Exact dimer ground states of a spin-½ chain with one dimer and a lone spin per cell

Each cell n ∈ ℤ has spins aₙ, bₙ and cₙ of length ½ (ħ = 1), in that order. With Tₙ = aₙ + bₙ,

H = D + λV, D = Σₙ 0.5 Tₙ², V = Σₙ [bₙ·Tₙ₊₁ + cₙ·Tₙ₊₁ + cₙ·Tₙ + cₙ₊₁·Tₙ].

Singlets on these dimers have energy 0. Bracket the range −λ₋ ≤ λ ≤ λ₊ in which no state is lower.

Bounds are rounded outwards (lower ones down, upper ones up). Percentages come from the printed bounds.

If C is a spin, or a sum of spins, outside a dimer of total spin T, and has length at most ℓ, then −r T²/2 ≤ C·T ≤ ℓ T²/2, with r = 1 for ℓ = ½ and ℓ + 1 otherwise, the triplet being the worst case. H ≥ 0 as long as each dimer's term in D pays for its terms in λV.

For λ > 0, the terms of V, grouped by dimer, obey (bₙ₋₁ + cₙ₋₁ + cₙ + cₙ₊₁)·Tₙ ≥ −3 Tₙ²/2, so λ₊ ≥ 1/3.

Any state with ⟨λV⟩ < 0 wins once |λ| > ⟨D⟩/|⟨V⟩|. Trial states that gained little or nothing are left out. As a product state that repeats every two cells, couple a₁ with b₁ to a singlet, so that ⟨a₁·b₁⟩ = −3/4; likewise c₁ with a₂; likewise b₂ with c₂. Per cell this has ⟨D⟩ = 3/8 and ⟨V⟩ = −3/4, so λ₊ ≤ 1/2. The best state of a finite run, with singlets and unpolarized lone spins elsewhere, gives λ₊ ≤ 4/9 on a₁…c₂ (total spin 0), 2/5 on c₁…c₃ (½), 0.3720 on a₁…c₃ (½), 0.3699 on c₁…c₄ (0) and 0.3680 on a₁…c₄ (0). Sharing each term among its copies in a cluster, equally or optimally, gives these lower bounds on λ₊:

best cluster tried of each length | equal shares | optimized | short of 0.368 by | time
a₁…c₂ | 0.272 | 0.292 | 21% | 0.03 s
c₁…c₃ | 0.292 | 0.3336 | 9.3% | 0.04 s
b₁…c₃ | 0.259 | 0.349 | 5.2% | 0.06 s
a₁…c₃ | 0.272 | 0.350 | 4.9% | 0.1 s
c₁…c₄ | 0.300 | 0.354 | 3.8% | 0.2 s
b₁…c₄ | 0.293 | 0.3593 | 2.4% | 0.7 s
a₁…c₄ | 0.295 | 0.3595 | 2.3% | 4 s

So 0.3595 ≤ λ₊ ≤ 0.368. The lower bound comes from the row a₁…c₄, and the upper from the finite run a₁…c₄, by separate certificates that are not printed.

For λ < 0, the terms of −V, grouped by dimer, obey −(bₙ₋₁ + cₙ₋₁ + cₙ + cₙ₊₁)·Tₙ ≥ −2 Tₙ²/2, so λ₋ ≥ 1/2.

As a product state that repeats every cell, point a₁, b₁, c₁ up. Per cell this has ⟨D⟩ = 1 and ⟨V⟩ = 2, so λ₋ ≤ 1/2. So λ₋ = 1/2 exactly.